Weighted clusters for the SU(4) Heisenberg model on the diamond lattice

SU(4) spins, each with four colours, sit on the infinite diamond lattice. Its 3D cell has two sites (A1, A2), and A2(1,0,0) is A2 shifted by (1,0,0) cells. Each cell's four bonds are equivalent, with J = 1: A1–A2, A1–A2(1,0,0), A1–A2(0,1,0), A1–A2(0,0,−1).
H = Σ J Pᵢⱼ counts each bond once. Pᵢⱼ swaps two sites' colours. Bound the ground-state energy per site, e.

Bounds are rounded outwards (lower ones down, upper ones up), and a tiny safety margin can shift even round values. Gaps and percentages come from the printed numbers.

Let p be the mean of ⟨P⟩ over the bonds. Then e = 2p. The contents of Young diagrams with at most four rows show 4p ≥ −3 on a four-arm star (A1, A2, A2(1,0,0), A2(0,1,0), A2(0,0,−1)). Multiplying by 0.5 gives e ≥ −1.5000.

Any state bounds e from above. These repeat a unit along the given cell vectors, perhaps with commuting or disjoint gates on top, so that interval arithmetic can evaluate them on the infinite lattice.
optimized unit | repeated by | e ≤
two unentangled spins | (1,0,0) (0,1,0) (0,0,1) | 10⁻⁶
one 8-site cluster | (1,0,0) (1,−2,0) (0,1,2) | −0.5852
one 8-site cluster joined by four 2-site gates | (1,0,0) (1,−2,0) (0,1,2) | −0.6694

For Anderson's cluster bound, spread one cell's total coupling, 4 for p, over the matching terms in a cluster, to make an operator W. Averaged over its symmetry copies, ⟨W⟩ = 2e in the ground state, so e ≥ λ/2 for its lowest eigenvalue λ. The weights can be tuned, and other terms added with weights that cancel over equivalent places, since neither changes that average. These are four of 12 clusters tried with tuned weights, each the best trade-off of bound and simplicity in its size range, except III, picked as a weaker contrast:
I, A1 with its four neighbours: A1, A2, A2(1,0,0), A2(0,1,0), A2(0,0,−1)
II, A1 with its four neighbours and three further sites: A1, A2, A2(1,0,0), A2(0,1,0), A2(0,0,−1), A1(1,0,0), A1(0,1,0), A1(0,0,−1)
III, a bond with its six neighbours: A1, A2, A1(−1,0,0), A1(0,−1,0), A1(0,0,1), A2(1,0,0), A2(0,1,0), A2(0,0,−1)
IV, A1 with three of its four neighbours and six further sites: A1, A2(1,0,0), A2(0,1,0), A2(0,0,−1), A1(1,0,0), A1(0,1,0), A1(0,0,−1), A2(1,1,0), A2(1,0,−1), A2(0,1,−1)

The table has certified lower bounds on e, with the number of free weights in brackets. The gap is from a row's best bound to the best trial state's energy, relative to 1.1694, that state's depth below the infinite-temperature energy 0.5.
cluster | sites | bonds | equal weights | tuned weights | added pair terms | added three-site terms | gap | seconds
I | 5 | 4 | −1.5001 | none free | none free | none free | 71% | <0.1
II | 8 | 7 | −1.5057 | −1.3623 (2) | −1.2680 (5) | −1.2564 (12) | 50% | 0.9
III | 8 | 7 | −1.6780 | −1.3751 (1) | −1.2501 (2) | −1.2100 (4) | 46% | 0.5
IV | 10 | 12 | −1.3659 | none free | −1.3264 (1) | not run | 56% | 2
On III, tuned weights close 30% of the gap from −1.6780, added pair terms 12% and added three-site terms 4.0%. The 8 sites of II beat the 10 of IV by 0.07.

Number the sites of II from 1 to 8. Each row's terms share its weight evenly.
for | terms | equal weight | mean in a ground state of that W | tuned weight
p | 1–2 | 4/7 | −0.987 | 0.52
p | 1–3, 1–4, 1–5 | 12/7 | −0.487 | 2.58
p | 3–6, 4–7, 5–8 | 12/7 | −0.941 | 0.9
Equal weights let p be −0.987 on 1–2 but −0.487 on the equivalent 1–3. Tuning gives these two terms the weights 0.52 and 0.86, and both means become −0.681 in a mixture of the tuned W's lowest states. For the Young diagrams [4,2,1,1], [3,3,1,1], [3,2,2,1], [2,2,2,2], [5,1,1,1], W's lowest levels are −2.7247, −2.7245, −2.7175, −2.6866, −2.4824, and no other sector goes below the least of them. With these rounded weights, interval Cholesky factorization proves W ≥ −2.7247, so e ≥ −1.3624. The table's −1.3623 comes from a separate certificate, with the weights tuned to seven decimals.

That optimum still tells apart operators that the lattice makes equivalent. Added terms equalize the set below.
added terms | mean beforehand | weight
P on 1–6, 1–7, 1–8 | 0.086 | 0.808
P on 2–3, 2–4, 2–5 | −0.240 | −0.459
P on 3–4, 3–5, 4–5 | −0.106 | −0.436
P on 6–7, 6–8, 7–8 | 0.275 | 0.087
The three earlier weights are now 0.989, 2.901, 0.11. With this rounding, W ≥ −2.5362, so e ≥ −1.2681, a gain of 0.0943. The table's −1.2680 comes from a separate certificate, with the weights tuned to seven decimals.

The best lower bound is the table's entry for III with added three-site terms, whose certificate isn't printed. So −1.2100 ≤ e ≤ −0.6694, which is 0.6694 to 1.2100 below the unentangled state's 0. Diagonalizing 8 sites with periods (1,1,1) (1,−1,1) (1,−1,−1) gives an uncertified −1.0000.